Two-electron density-matrix bounds for silole (C₄H₆Si), (12e, 12o)

The model geometry is C2v, with these bond lengths in Å: C1–C2, C3–C4 1.34; C1–C4 1.46; Si–C2, Si–C3 1.89; C1–H1, C4–H6 1.08; C2–H2, C3–H5 1.08; Si–H3, Si–H4 1.46. Angles: C3–Si–C2 89°, H3–Si–C2 113°, H2–C2–Si 128°, H1–C1–C2 124°. Dihedrals: C3–Si–C2–C1 0°, H3–Si–C2–C1 about 115°, H2–C2–Si–C3 180°, H1–C1–C2–Si 180°. H is the Coulomb Hamiltonian of 12 electrons in the 12 natural orbitals of a ¹A₁ CASSCF/cc-pVDZ solution, with 16 inner orbitals (9 a₁, 2 b₁, 5 b₂) kept full. This finite model is defined by its integrals in double precision, and its lower bounds say nothing about the continuum.

Orbitals (C2v labels; main atomic weights):
1 (a₁): σ(C–C, Si–C); C1/C4 2p 30%, C2/C3 2s 28%, C2/C3 2p 20%
2 (b₂): σ(C1–C2, C3–C4); C1/C4 2p 33%, C2/C3 2p 30%, C2/C3 2s 20%
3 (a₁): σ(C–C, Si–C); C2/C3 2p 53%, C1/C4 2p 14%, Si 3p 13%
4 (b₂): σ(Si–C); C2/C3 2p 50%, Si 3p 33%
5 (b₁): π(C–C); C1/C4 2p 62%, C2/C3 2p 36%
6 (a₂): π(C1–C2, C3–C4); C2/C3 2p 65%, C1/C4 2p 34%
7 (b₁): π*(C1–C2, C3–C4); C2/C3 2p 61%, C1/C4 2p 38%
8 (a₂): π*(C–C); C1/C4 2p 64%, C2/C3 2p 35%
9 (a₁): σ*(Si–C); Si 3s 30%, C2/C3 2p 24%, Si 3p 19%
10 (b₂): σ*(Si–C); Si 3p 49%, C2/C3 2s 22%
11 (a₁): σ*(C1–C2, C3–C4); C2/C3 2p 27%, C1/C4 2p 26%, C2/C3 2s 23%
12 (b₂): σ*(C1–C2, C3–C4); C2/C3 2p 36%, C1/C4 2p 23%, C1/C4 2s 21%

The determinant Φ with occupations |222222000000⟩ lies at −443.8600 hartree. E is H's lowest singlet eigenvalue, in millihartree (mEh) from there, and −E will be called the correlation energy. How closely does each positivity condition bound E, and what does it forbid?

Energy bounds are rounded outwards (lower ones down, upper ones up). The gaps and percentages that follow come from the printed numbers, and are rounded down where marked ≥.

⟨H⟩ is linear in the one- and two-electron density matrices (the moments), so its minimum under conditions that every state obeys is a lower bound, here certified in interval arithmetic. The minimizing moments are called the optimum. With annihilators a, occupations n = a†a and their total N, ⟨B†B⟩ ≥ 0 for any linear combination B of monomials aa (D), a†a† (Q) or a†a (G). For aaa (T1) or a†aa (T2), the three-electron terms cancel in ⟨B†B + BB†⟩ ≥ 0. The moments are spin-invariant, and obey the sum rules ⟨X(N − 12)⟩ = ⟨XS_z⟩ = 0 for X = 1 or a†a. So the 12 electrons form 21 singlet and 45 triplet pairs, as do the 12 holes. The 1,446 distinct moments fill blocks of these sizes.
operators | A₁ | A₂ | B₁ | B₂
D, Q, spin 0 | 26 | 16 | 16 | 20
D, Q, spin 1 | 14 | 16 | 16 | 20
G, spin 0 | 40 | 32 | 32 | 40
G, spin 1 | 40 | 32 | 32 | 40
T1, spin 1/2 | 148 | 138 | 138 | 148
T1, spin 3/2 | 52 | 58 | 58 | 52
T2, spin 1/2 | 448 | 416 | 416 | 448
T2, spin 3/2 | 200 | 196 | 196 | 200

H couples Φ by V = 132 mEh to a function with occupations |222211110000⟩ that lies Δ = 1021 above it, so those two alone reach about Δ/2 − √(V² + Δ²/4) = −17. Full CI (57,008 ¹A₁ functions) gives a state Ψ with the leading weights |222222000000⟩ 0.896, |222211110000⟩ 0.023, |222220200000⟩ 0.016, |222202200000⟩ 0.0054, |222220020000⟩ 0.0043, |222121101000⟩ 0.0035 and occupations 1.985, 1.983, 1.980, 1.975, 1.946, 1.915, 0.087, 0.053, 0.022, 0.019, 0.019, 0.016. Ψ proves E ≤ −149.910 and is numerically exact, so a lower bound's gap to that is its own slack. Among cheaper upper bounds, CISD (193 functions) gives −138.0, CISDT (1,523 functions) gives −138.6 and CISDTQ (7,174 functions) gives −149.46.

In the ladder, Pauli caps each spin orbital at one electron. An eigenvalue is the least value of a condition's mean square over B with coefficients of norm 1, and the last column has those below −10⁻⁵ of the next two conditions, at each optimum.
conditions | E ≥ | gap | gap over −E | seconds | eigenvalues
D | −11878 | 11728.09 | 7823% | 0.9 | Q −5.0, G −30
D+Pauli | −8882 | 8732.09 | 5825% | 1.0 | Q −1.0, G −9.9
DQ | −4009 | 3859.09 | 2574% | 1 | G −5.0, T1 −0.50
DG | −174.0 | 24.09 | 16% | 1.3 | Q −0.034, T1 −0.034
DQG | −168.16 | 18.25 | 12% | 1.4 | T1 −0.0078, T2 −0.017
DQG+T1 | −156.87 | 6.96 | 4.6% | 3.8 | T2 −0.0051
DQG+T2 | −150.530 | 0.620 | 0.41% | 37 | –
DQG+T1+T2 | −150.530 | 0.620 | 0.41% | 42 | –

D alone lets orbital 2 [σ(C1–C2, C3–C4)] hold 5.66 electrons, and Pauli closes 26% of the D gap.

The D+Pauli optimum violates Q, for example on orbital 2 [σ(C1–C2, C3–C4)]. For B = a†₂↑a†₂↓, B†B = (1−n₂↑)(1−n₂↓) = 1 − n₂↑ − n₂↓ + n₂↑n₂↓ has the mean 0.002 in Ψ, but −0.915 in that optimum. In all, Q closes 56% of the D+Pauli gap. Imposing this inequality alone gives E ≥ −8859, or 0.5% of the gain from Q.

The DQ optimum violates G, for example on orbitals 3 [σ(C–C, Si–C)], 9 [σ*(Si–C)] and 12 [σ*(C1–C2, C3–C4)]. Take B₁ = a†₃↑a₁₂↓ and B₂ = a†₉↑a₁₂↓.
rounded mean of | Ψ | DQ
B₁†B₁ = (1−n₃↑)n₁₂↓ = n₁₂↓ − n₃↑n₁₂↓ | 0.001 | −0.257
B₂†B₂ = (1−n₉↑)n₁₂↓ = n₁₂↓ − n₉↑n₁₂↓ | 0.007 | −0.275
B₁†B₂ = −n₁₂↓a†₉↑a₃↑ | 0.000 | −0.731
The last column's −0.275 for B₂ is already impossible, and the cross term makes it worse. For B = B₁ + B₂, ⟨B†B⟩ = −0.257 − 0.275 − 2×0.731 = −1.994, against 0.008 in Ψ. In all, G closes 99.5% of the DQ gap. Imposing this 2×2 block alone gains next to nothing. All of G on these 3 orbitals gains next to nothing.

The DG optimum violates Q, for example on orbitals 4 [σ(Si–C)], 6 [π(C1–C2, C3–C4)] and 7 [π*(C1–C2, C3–C4)]. Take B₁ = a†₇↑a†₇↓, B₂ = a†₆↑a†₆↓ and B₃ = a†₄↑a†₄↓.
rounded mean of | Ψ | DG
B₁†B₁ = (1−n₇↑)(1−n₇↓) = 1 − n₇↑ − n₇↓ + n₇↑n₇↓ | 0.936 | 0.927
B₂†B₂ = (1−n₆↑)(1−n₆↓) = 1 − n₆↑ − n₆↓ + n₆↑n₆↓ | 0.022 | 0.034
B₃†B₃ = (1−n₄↑)(1−n₄↓) = 1 − n₄↑ − n₄↓ + n₄↑n₄↓ | 0.005 | 0.007
B₁†B₂ = a₇↓a₇↑a†₆↑a†₆↓ = a†₆↑a†₆↓a₇↓a₇↑ | −0.126 | −0.161
B₁†B₃ = a₇↓a₇↑a†₄↑a†₄↓ = a†₄↑a†₄↓a₇↓a₇↑ | −0.011 | −0.039
B₂†B₃ = a₆↓a₆↑a†₄↑a†₄↓ = a†₄↑a†₄↓a₆↓a₆↑ | 0.002 | −0.005
For B = B₁ + 4B₂ + 4B₃, the last column gives ⟨B†B⟩ = 0.927 + 16×0.034 + 16×0.007 − 8×0.161 − 8×0.039 − 32×0.005 = −0.177, against 0.336 in Ψ. In all, Q closes 24% of the DG gap. Imposing this 3×3 block alone gains next to nothing. All of Q on these 3 orbitals gains next to nothing.

The DQG optimum violates T1, for example on orbitals 5 [π(C–C)], 6 [π(C1–C2, C3–C4)] and 8 [π*(C–C)]. For B = a₈↑a₆↑a₅↑ (braces are anticommutators), {B†, B} = n₅↑n₆↑n₈↑ + (1−n₅↑)(1−n₆↑)(1−n₈↑) = 1 − n₅↑ − n₆↑ − n₈↑ + n₅↑n₆↑ + n₅↑n₈↑ + n₆↑n₈↑ has the mean 0.001 in Ψ, but −0.002 in that optimum. In all, T1 closes 62% of the DQG gap. Imposing this inequality alone gives E ≥ −168.10, or 0.5% of the gain from T1. All of T1 on these 3 orbitals gives E ≥ −168.09, or 0.6% of that gain.

The DQG optimum violates T2, for example on orbitals 5 [π(C–C)], 6 [π(C1–C2, C3–C4)], 7 [π*(C1–C2, C3–C4)] and 8 [π*(C–C)]. Take B₁ = a†₈↓a₇↑a₅↑ and B₂ = a†₈↓a₈↑a₆↑.
rounded mean of | Ψ | DQG
{B₁†, B₁} = n₅↑n₇↑(1−n₈↓) + (1−n₅↑)(1−n₇↑)n₈↓ = n₈↓ + n₅↑n₇↑ − n₅↑n₈↓ − n₇↑n₈↓ | 0.0262 | 0.0427
{B₂†, B₂} = n₆↑n₈↑(1−n₈↓) + (1−n₆↑)(1−n₈↑)n₈↓ | 0.0113 | 0.0013
{B₁†, B₂} = [(1−n₈↓) + n₈↓]a†₅↑a†₇↑a₈↑a₆↑ = a†₅↑a†₇↑a₈↑a₆↑ | 0.0144 | 0.0138
In the last column the cross term's size exceeds the Cauchy–Schwarz limit √(0.0427×0.0013) = 0.0075. For B = B₁ − 3B₂, ⟨B†B + BB†⟩ = 0.0427 + 9×0.0013 − 6×0.0138 = −0.0284, against 0.0415 in Ψ. In all, T2 closes 97% of the DQG gap. Imposing this 2×2 block alone gives E ≥ −168.12, or 0.2% of the gain from T2. All of T2 on these 4 orbitals gives E ≥ −167.80, or 2.0% of that gain.

T2 closes 91% of the DQG+T1 gap. Its eigenvalue −0.0051 at that optimum belongs to B = 0.43 a†₇↑a₈↑a₆↑ + 0.29 a†₇↓a₈↓a₆↑ + 0.23 a†₈↑a₇↑a₆↑ − 0.22 n₈↑a₅↑ − 0.22 n₈↓a₅↑ + …

The optima's moments, here and above, are uncertified. In this selection, n with no arrow counts both spins, and S is an orbital's spin.
rounded mean of | Ψ | DQG+T1+T2 | DQG+T1 | DQG | DQ
n₁ | 1.985 | 1.985 | 1.985 | 1.982 | 1.000
n₂ | 1.983 | 1.982 | 1.981 | 1.979 | 1.000
n₃ | 1.980 | 1.979 | 1.976 | 1.976 | 1.000
n₄ | 1.975 | 1.974 | 1.970 | 1.970 | 1.000
n₅ | 1.946 | 1.946 | 1.944 | 1.939 | 1.000
n₆ | 1.915 | 1.914 | 1.907 | 1.893 | 1.000
n₇ | 0.087 | 0.088 | 0.100 | 0.110 | 1.000
n₈ | 0.053 | 0.053 | 0.055 | 0.060 | 1.000
n₉ | 0.022 | 0.023 | 0.025 | 0.027 | 1.000
n₁₀ | 0.019 | 0.020 | 0.022 | 0.025 | 1.000
n₁₁ | 0.019 | 0.019 | 0.020 | 0.021 | 1.000
n₁₂ | 0.016 | 0.016 | 0.017 | 0.018 | 1.000
a†₇↑a†₇↓a₆↓a₆↑ | −0.126 | −0.126 | −0.137 | −0.157 | 0.000
a†₇↑a†₇↓a₅↓a₅↑ | −0.074 | −0.075 | −0.070 | −0.066 | 0.000
a†₈↑a†₈↓a₆↓a₆↑ | −0.067 | −0.067 | −0.061 | −0.051 | 0.000
S₇·S₈ | −0.017 | −0.017 | −0.015 | −0.011 | 0.010
S₅·S₆ | −0.017 | −0.016 | −0.015 | −0.011 | 0.015

So −150.530 ≤ E ≤ −149.910. CISD provably holds at least 138.0/168.16 ≥ 82.0% of the correlation energy by DQG, and 138.0/150.530 ≥ 91.6% by DQG+T1+T2.